Local energies for hard-core bosons on a square with a triangular roof

The bonds ⟨ij⟩ are 1–2, 1–4, 1–5, 2–3, 2–5, 3–4. N bosons, at most one to a site, have H = Σ [V nᵢnⱼ − t(bᵢ†bⱼ + bⱼ†bᵢ)]. Enclose the lowest eigenvalue E₀ for
  (a) N = 2; t = 1 on 1–2 and 2 elsewhere; V = 1 on 3–4, 6 on 1–4, 2–3 and 8 elsewhere
  (b) N = 2; t = 1; V = −1
  (c) N = 2; t = 1; V = 8

Bounds are rounded outwards (lower ones down, upper ones up). Percentages come from the rounded numbers as printed.

(a) No off-diagonal element is positive, so by Perron–Frobenius some ground state is nonnegative and has every symmetry. Up to the site permutation (1 2)(3 4), the amplitudes (with their weights) are ψ₁ on 11000 (1), ψ₂ on 10100 (2), ψ₃ on 10010 (2), ψ₄ on 10001 (2), ψ₅ on 00110 (1), ψ₆ on 00101 (2). The weight w counts the configurations that share an amplitude. H is symmetric for the squared norm Σ wψ², and ⟨H⟩ = Σ wψ(Hψ)/Σ wψ². On the amplitudes, H acts as
  (Hψ)₁ = 8ψ₁ − 4ψ₂ − 4ψ₄
  (Hψ)₂ = −2ψ₁ − 3ψ₃ − 2ψ₅ − 2ψ₆
  (Hψ)₃ = −3ψ₂ + 6ψ₃ − 2ψ₆
  (Hψ)₄ = −2ψ₁ + 7ψ₄ − 2ψ₆
  (Hψ)₅ = −4ψ₂ + ψ₅
  (Hψ)₆ = −2ψ₂ − 2ψ₃ − 2ψ₄ − 2ψ₆
The row sums are 0, −9, 1, 3, −3, −8, so E₀ ≥ −9 (Gershgorin).

For any positive ψ, the lowest level is a weighted average of the entry-by-entry ratios Hψ/ψ, as the overlap of ψ with that nonnegative ground state shows. So the least ratio is a lower bound (Barta), while ⟨H⟩ is an upper bound. ψ = (3, 6, 3, 2, 4, 6) gives Hψ = (−8, −35, −12, −4, −20, −34), with ratios of about −2.67, −5.83, −4, −2, −5, −5.67. The least gives E₀ ≥ −35/6 ≥ −5.8334, and ⟨H⟩ = (−24 − 420 − 72 − 16 − 80 − 408)/(9 + 72 + 18 + 8 + 16 + 72) = −68/13 ≤ −5.2307.

ψ = (6, 16, 7, 4, 10, 16) gives Hψ = (−32, −85, −38, −16, −54, −86), with ratios of about −5.33, −5.31, −5.43, −4, −5.4, −5.375. The least gives E₀ ≥ −38/7 ≥ −5.4286, and ⟨H⟩ = (−192 − 2720 − 532 − 128 − 540 − 2752)/(36 + 512 + 98 + 32 + 100 + 512) = −1144/215 ≤ −5.3209.

ψ = (33, 90, 40, 20, 57, 90) gives Hψ = (−176, −480, −210, −106, −303, −480), with ratios of about −5.33, −5.33, −5.25, −5.3, −5.32, −5.33. The least gives E₀ ≥ −16/3 ≥ −5.3334, and ⟨H⟩ = (−5808 − 86400 − 16800 − 4240 − 17271 − 86400)/(1089 + 16200 + 3200 + 800 + 3249 + 16200) ≤ −5.3247.

Hence −5.3334 ≤ E₀ ≤ −5.3247, a gap of 0.16% of the trial energy's depth below the best unsymmetrized configuration (at 0). Numerically (uncertified) E₀ ≈ −5.32477, so the lower bound has over 99% of the slack.

(b) Now
  (Hψ)₁ = −ψ₁ − 2ψ₂ − 2ψ₄
  (Hψ)₂ = −ψ₁ − 2ψ₃ − ψ₅ − ψ₆
  (Hψ)₃ = −2ψ₂ − ψ₃ − ψ₆
  (Hψ)₄ = −ψ₁ − 2ψ₄ − ψ₆
  (Hψ)₅ = −2ψ₂ − ψ₅
  (Hψ)₆ = −ψ₂ − ψ₃ − ψ₄ − ψ₆
The row sums are −5, −5, −4, −4, −3, −4, so E₀ ≥ −5.

ψ = (6, 5, 4, 4, 3, 4) gives Hψ = (−24, −21, −18, −18, −13, −17), with ratios of about −4, −4.2, −4.5, −4.5, −4.33, −4.25. The least gives E₀ ≥ −9/2 = −4.5, and ⟨H⟩ = (−144 − 210 − 144 − 144 − 39 − 136)/(36 + 50 + 32 + 32 + 9 + 32) = −817/191 ≤ −4.2774.

ψ = (17, 15, 13, 13, 9, 13) gives Hψ = (−73, −65, −56, −56, −39, −54), with ratios of about −4.29, −4.33, −4.31, −4.31, −4.33, −4.15. The least gives E₀ ≥ −13/3 ≥ −4.3334, and ⟨H⟩ = (−1241 − 1950 − 1456 − 1456 − 351 − 1404)/(289 + 450 + 338 + 338 + 81 + 338) = −3929/917 ≤ −4.2846.

ψ = (90, 80, 69, 68, 49, 66) gives Hψ = (−386, −343, −295, −292, −209, −283), with ratios of about −4.29, −4.29, −4.28, −4.29, −4.27, −4.29. The least gives E₀ ≥ −73/17 ≥ −4.2942, and ⟨H⟩ = (−34740 − 54880 − 40710 − 39712 − 10241 − 37356)/(8100 + 12800 + 9522 + 9248 + 2401 + 8712) ≤ −4.2856.

Hence −4.2942 ≤ E₀ ≤ −4.2856, a gap of 0.26% of the trial energy's depth below the best unsymmetrized configuration (at −1). Numerically E₀ ≈ −4.28569, so the lower bound has 99% of the slack.

(c) Now
  (Hψ)₁ = 8ψ₁ − 2ψ₂ − 2ψ₄
  (Hψ)₂ = −ψ₁ − 2ψ₃ − ψ₅ − ψ₆
  (Hψ)₃ = −2ψ₂ + 8ψ₃ − ψ₆
  (Hψ)₄ = −ψ₁ + 7ψ₄ − ψ₆
  (Hψ)₅ = −2ψ₂ + 8ψ₅
  (Hψ)₆ = −ψ₂ − ψ₃ − ψ₄ − ψ₆
The row sums are 4, −5, 5, 5, 6, −4, so E₀ ≥ −5.

ψ = (2, 6, 2, 1, 2, 6) gives Hψ = (2, −14, −2, −1, 4, −15), with ratios of about 1, −2.33, −1, −1, 2, −2.5. The least gives E₀ ≥ −5/2 = −2.5, and ⟨H⟩ = (4 − 168 − 8 − 2 + 8 − 180)/(4 + 72 + 8 + 2 + 4 + 72) = −173/81 ≤ −2.1358.

ψ = (3, 13, 4, 2, 3, 15) gives Hψ = (−6, −29, −9, −4, −2, −34), with ratios of about −2, −2.23, −2.25, −2, −0.67, −2.27. The least gives E₀ ≥ −34/15 ≥ −2.2667, and ⟨H⟩ = (−18 − 754 − 72 − 16 − 6 − 1020)/(9 + 338 + 32 + 8 + 9 + 450) = −943/423 ≤ −2.2293.

ψ = (16, 70, 22, 11, 14, 83) gives Hψ = (−34, −157, −47, −22, −28, −186), with ratios of about −2.125, −2.24, −2.14, −2, −2, −2.24. The least gives E₀ ≥ −157/70 ≥ −2.2429, and ⟨H⟩ = (−544 − 21980 − 2068 − 484 − 392 − 30876)/(256 + 9800 + 968 + 242 + 196 + 13778) = −7043/3155 ≤ −2.2323.

Hence −2.2429 ≤ E₀ ≤ −2.2323, a gap of 0.47% of the trial energy's depth below the best unsymmetrized configuration (at 0). Numerically E₀ ≈ −2.2325, so the lower bound has 98% of the slack.